Local energies for Rydberg atoms with blockade on a graph of seven sites and eleven bonds

The bonds ⟨ij⟩ are 1–2, 2–3, 2–4, 2–5, 2–6, 3–5, 3–6, 4–5, 4–6, 5–6, 6–7. Each atom is 0 or 1 (excited, at energy δ), and bonded atoms are never both excited. Each allowed flip has amplitude −g. Enclose the lowest eigenvalue E₀ for
  (a) g = 3 on sites 2, 6, 2 on sites 3, 4 and 1 elsewhere; δ = 0 on site 5, 1 on sites 1, 7 and 4 elsewhere
  (b) g = 2; δ = −6 on site 5, −1 on sites 3, 4 and 1 elsewhere

Bounds are rounded outwards (lower ones down, upper ones up). Percentages come from the rounded numbers as printed.

(a) No off-diagonal element is positive, so by Perron–Frobenius some ground state is nonnegative and has every symmetry. Up to the site permutations (3 4) and (1 7)(2 6), the amplitudes (with their weights) are ψ₁ on 0000000 (1), ψ₂ on 1000000 (2), ψ₃ on 0100000 (2), ψ₄ on 0010000 (2), ψ₅ on 0000100 (1), ψ₆ on 1010000 (4), ψ₇ on 1000100 (2), ψ₈ on 1000010 (2), ψ₉ on 1000001 (1), ψ₁₀ on 0011000 (1), ψ₁₁ on 1011000 (2), ψ₁₂ on 1010001 (2), ψ₁₃ on 1000101 (1), ψ₁₄ on 1011001 (1). The weight w counts the configurations that share an amplitude. H is symmetric for the squared norm Σ wψ², and ⟨H⟩ = Σ wψ(Hψ)/Σ wψ². On the amplitudes, H acts as
  (Hψ)₁ = −2ψ₂ − 6ψ₃ − 4ψ₄ − ψ₅
  (Hψ)₂ = −ψ₁ + ψ₂ − 4ψ₆ − ψ₇ − 3ψ₈ − ψ₉
  (Hψ)₃ = −3ψ₁ + 4ψ₃ − ψ₈
  (Hψ)₄ = −2ψ₁ + 4ψ₄ − 2ψ₆ − 2ψ₁₀
  (Hψ)₅ = −ψ₁ − 2ψ₇
  (Hψ)₆ = −2ψ₂ − ψ₄ + 5ψ₆ − 2ψ₁₁ − ψ₁₂
  (Hψ)₇ = −ψ₂ − ψ₅ + ψ₇ − ψ₁₃
  (Hψ)₈ = −3ψ₂ − ψ₃ + 5ψ₈
  (Hψ)₉ = −2ψ₂ + 2ψ₉ − 4ψ₁₂ − ψ₁₃
  (Hψ)₁₀ = −4ψ₄ + 8ψ₁₀ − 2ψ₁₁
  (Hψ)₁₁ = −4ψ₆ − ψ₁₀ + 9ψ₁₁ − ψ₁₄
  (Hψ)₁₂ = −2ψ₆ − 2ψ₉ + 6ψ₁₂ − 2ψ₁₄
  (Hψ)₁₃ = −2ψ₇ − ψ₉ + 2ψ₁₃
  (Hψ)₁₄ = −2ψ₁₁ − 4ψ₁₂ + 10ψ₁₄
The row sums are −13, −9, 0, −2, −3, −1, −2, 1, −5, 2, 3, 0, −1, 4, so E₀ ≥ −13 (Gershgorin).

For any positive ψ, the lowest level is a weighted average of the entry-by-entry ratios Hψ/ψ, as the overlap of ψ with that nonnegative ground state shows. So the least ratio is a lower bound (Barta), while ⟨H⟩ is an upper bound. ψ = (3, 2, 1, 1, 1, 1, 1, 1, 2, 1, 1, 1, 1, 1) gives Hψ = (−15, −11, −6, −6, −5, −3, −3, −2, −5, 2, 3, −2, −2, 4), with ratios −5, −5.5, −6, −6, −5, −3, −3, −2, −2.5, 2, 3, −2, −2, 4. The least gives E₀ ≥ −6, and ⟨H⟩ = (−45 − 44 − 12 − 12 − 5 − 12 − 6 − 4 − 10 + 2 + 6 − 4 − 2 + 4)/(9 + 8 + 2 + 2 + 1 + 4 + 2 + 2 + 4 + 1 + 2 + 2 + 1 + 1) = −144/41 ≤ −3.5121.

ψ = (19, 10, 7, 6, 6, 4, 4, 4, 5, 3, 2, 2, 2, 1) gives Hψ = (−92, −46, −33, −28, −27, −12, −14, −17, −20, −4, −2, −8, −9, −2), with ratios of about −4.84, −4.6, −4.71, −4.67, −4.5, −3, −3.5, −4.25, −4, −1.33, −1, −4, −4.5, −2. The least gives E₀ ≥ −92/19 ≥ −4.8422, and ⟨H⟩ = (−1748 − 920 − 462 − 336 − 162 − 192 − 112 − 136 − 100 − 12 − 8 − 32 − 18 − 2)/(361 + 200 + 98 + 72 + 36 + 64 + 32 + 32 + 25 + 9 + 8 + 8 + 4 + 1) = −424/95 ≤ −4.4631.

Hence −4.8422 ≤ E₀ ≤ −4.4631, a gap of 8.5% of the trial energy's depth below the best unsymmetrized configuration (at 0). Numerically (uncertified) E₀ ≈ −4.5431, so the lower bound has 79% of the slack.

(b) Now
  (Hψ)₁ = −4ψ₂ − 4ψ₃ − 4ψ₄ − 2ψ₅
  (Hψ)₂ = −2ψ₁ + ψ₂ − 4ψ₆ − 2ψ₇ − 2ψ₈ − 2ψ₉
  (Hψ)₃ = −2ψ₁ + ψ₃ − 2ψ₈
  (Hψ)₄ = −2ψ₁ − ψ₄ − 4ψ₆ − 2ψ₁₀
  (Hψ)₅ = −2ψ₁ − 6ψ₅ − 4ψ₇
  (Hψ)₆ = −2ψ₂ − 2ψ₄ − 2ψ₁₁ − 2ψ₁₂
  (Hψ)₇ = −2ψ₂ − 2ψ₅ − 5ψ₇ − 2ψ₁₃
  (Hψ)₈ = −2ψ₂ − 2ψ₃ + 2ψ₈
  (Hψ)₉ = −4ψ₂ + 2ψ₉ − 4ψ₁₂ − 2ψ₁₃
  (Hψ)₁₀ = −4ψ₄ − 2ψ₁₀ − 4ψ₁₁
  (Hψ)₁₁ = −4ψ₆ − 2ψ₁₀ − ψ₁₁ − 2ψ₁₄
  (Hψ)₁₂ = −4ψ₆ − 2ψ₉ + ψ₁₂ − 2ψ₁₄
  (Hψ)₁₃ = −4ψ₇ − 2ψ₉ − 4ψ₁₃
  (Hψ)₁₄ = −4ψ₁₁ − 4ψ₁₂
The row sums are −14, −11, −3, −9, −12, −8, −11, −2, −8, −10, −9, −7, −10, −8, so E₀ ≥ −14.

ψ = (4, 3, 1, 3, 6, 2, 5, 1, 3, 3, 2, 2, 4, 2) gives Hψ = (−40, −31, −9, −25, −64, −20, −51, −6, −22, −26, −20, −16, −42, −16), with ratios of about −10, −10.33, −9, −8.33, −10.67, −10, −10.2, −6, −7.33, −8.67, −10, −8, −10.5, −8. The least gives E₀ ≥ −32/3 ≥ −10.6667, and ⟨H⟩ = (−160 − 186 − 18 − 150 − 384 − 160 − 510 − 12 − 66 − 78 − 80 − 64 − 168 − 32)/(16 + 18 + 2 + 18 + 36 + 16 + 50 + 2 + 9 + 9 + 8 + 8 + 16 + 4) = −517/53 ≤ −9.7547.

ψ = (9, 7, 2, 5, 18, 4, 14, 2, 6, 5, 4, 4, 11, 4) gives Hψ = (−92, −71, −20, −49, −182, −40, −142, −14, −54, −46, −38, −32, −112, −32), with ratios of about −10.22, −10.14, −10, −9.8, −10.11, −10, −10.14, −7, −9, −9.2, −9.5, −8, −10.18, −8. The least gives E₀ ≥ −92/9 ≥ −10.2223, and ⟨H⟩ = (−828 − 994 − 80 − 490 − 3276 − 640 − 3976 − 56 − 324 − 230 − 304 − 256 − 1232 − 128)/(81 + 98 + 8 + 50 + 324 + 64 + 392 + 8 + 36 + 25 + 32 + 32 + 121 + 16) ≤ −9.9564.

Hence −10.2223 ≤ E₀ ≤ −9.9564, a gap of 6.7% of the trial energy's depth below the best unsymmetrized configuration (at −6). Numerically E₀ ≈ −10.0161, so the lower bound has 78% of the slack.